Freezing one spin at a time: a lower bound for the Petersen graph in the Hubbard model

The 10 sites have one orbital each, and the 15 bonds are 1–2–3–4–5, 1–5, 1–6, 2–7, 3–8, 4–9, 5–10, 6–8, 6–9, 7–9, 7–10 and 8–10. The Hamiltonian is H = −t Σ hᵢⱼ + U Σ nᵢ↑nᵢ↓, where hᵢⱼ = Σσ (c†ᵢσ cⱼσ + h.c.) hops along a bond. Here t = −1 and U = 1, so energies are in units of |t|.

We bound E₀, the lowest energy of this finite lattice model with 10 electrons, from below using only 10×10 matrices.

Bounds are rounded outwards (lower ones down, upper ones up, after a tiny safety margin that can shift even round values), unless marked “about”. Percentages come from the printed numbers.

The one-electron levels are −2 (four times), 1 (five times) and 3, so 10 free electrons leave an open shell, with two in the five orbitals at 1. Minimizing the one-body part and the interaction separately gives about −14.00. From above, the best determinant found, with Sᶻ = 1, gives −11.632 and a Lanczos vector of spin 0 over 63,504 determinants gives E₀ ≤ −11.760, a correlation energy of 0.128.

Every multiplet has a state with five electrons of each spin. Write H = H↑ + H↓, where H↑ has the up spins' one-body terms and half of the interaction. The down electrons don't move in H↑ (a Falicov–Kimball model), so its minimum is found by freezing them on five sites, raising those by 0.5, and filling the lowest five levels. H↓ has the same minimum. There are 252 patterns, in 6 symmetry classes, and all were bounded in interval arithmetic in <0.01 s. A bond is cut if just one of its ends holds a frozen electron.

frozen on | equivalent patterns | bonds cut | moving electrons there | energy ≥
{1, 3, 5, 6, 7} | 30 | 11 | 1.75 | −6.0628
{1, 2, 3, 5, 6} | 60 | 7 | 1.82 | −6.0452
{1, 3, 4, 6, 7} | 30 | 11 | 1.81 | −6.0296
{1, 2, 3, 4, 6} | 60 | 7 | 1.91 | −6.0046
{2, 3, 4, 5, 6} | 60 | 9 | 1.90 | −5.9934
{1, 2, 3, 4, 5} | 12 | 5 | not unique | −5.9634

With {1, 3, 5, 6, 7} frozen, the filled levels are −1.851 (twice), −1.756, −1.605 and 1, and the next is 1.133. No pattern cuts more than its 11 bonds. Before rounding, the filled levels add up to the table's first energy, so E₀ ≥ 2×(−6.0628) = −12.1256. That closes 84% of the distance from −14.00 to the upper bound and leaves 286% of the correlation energy. A term Σ wᵢ(nᵢ↑ − nᵢ↓) can be moved from one half to the other, but all sites are equivalent and the bound is concave in w, so that gains nothing. For other U and electron numbers N the same steps give:

U | N | a lowest pattern at w = 0 | bonds cut | E₀ ≥ | E₀ ≤ (determinant)
−4 | 10 | {1, 3, 4, 6, 7} | 11 | −27.912 | −25.574
0.5 | 10 | {1, 3, 5, 6, 7} | 11 | −13.032 | −12.807
2 | 10 | {1, 3, 5, 6, 7} | 11 | −10.495 | −9.360
4 | 10 | {1, 3, 5, 6, 7} | 11 | −7.912 | −5.762
8 | 10 | {1, 3, 5, 6, 7} | 11 | −4.903 | −2.974
16 | 10 | {1, 3, 5, 6, 7} | 11 | −2.656 | −1.497
1 | 4 | {1, 2} | 4 | −8.001 | −7.999
1 | 6 | {1, 2, 3} | 5 | −11.654 | −11.213
1 | 8 | {3, 5, 6, 7} | 12 | −14.530 | −14.399
1 | 12 | {1, 2, 3, 4, 5, 6} | 6 | −9.221 | −8.815
1 | 14 | {1, 2, 3, 4, 5, 6, 8} | 5 | −5.744 | −5.507
1 | 16 | {1, 2, 3, 4, 5, 6, 7, 9} | 4 | −1.832 | −1.712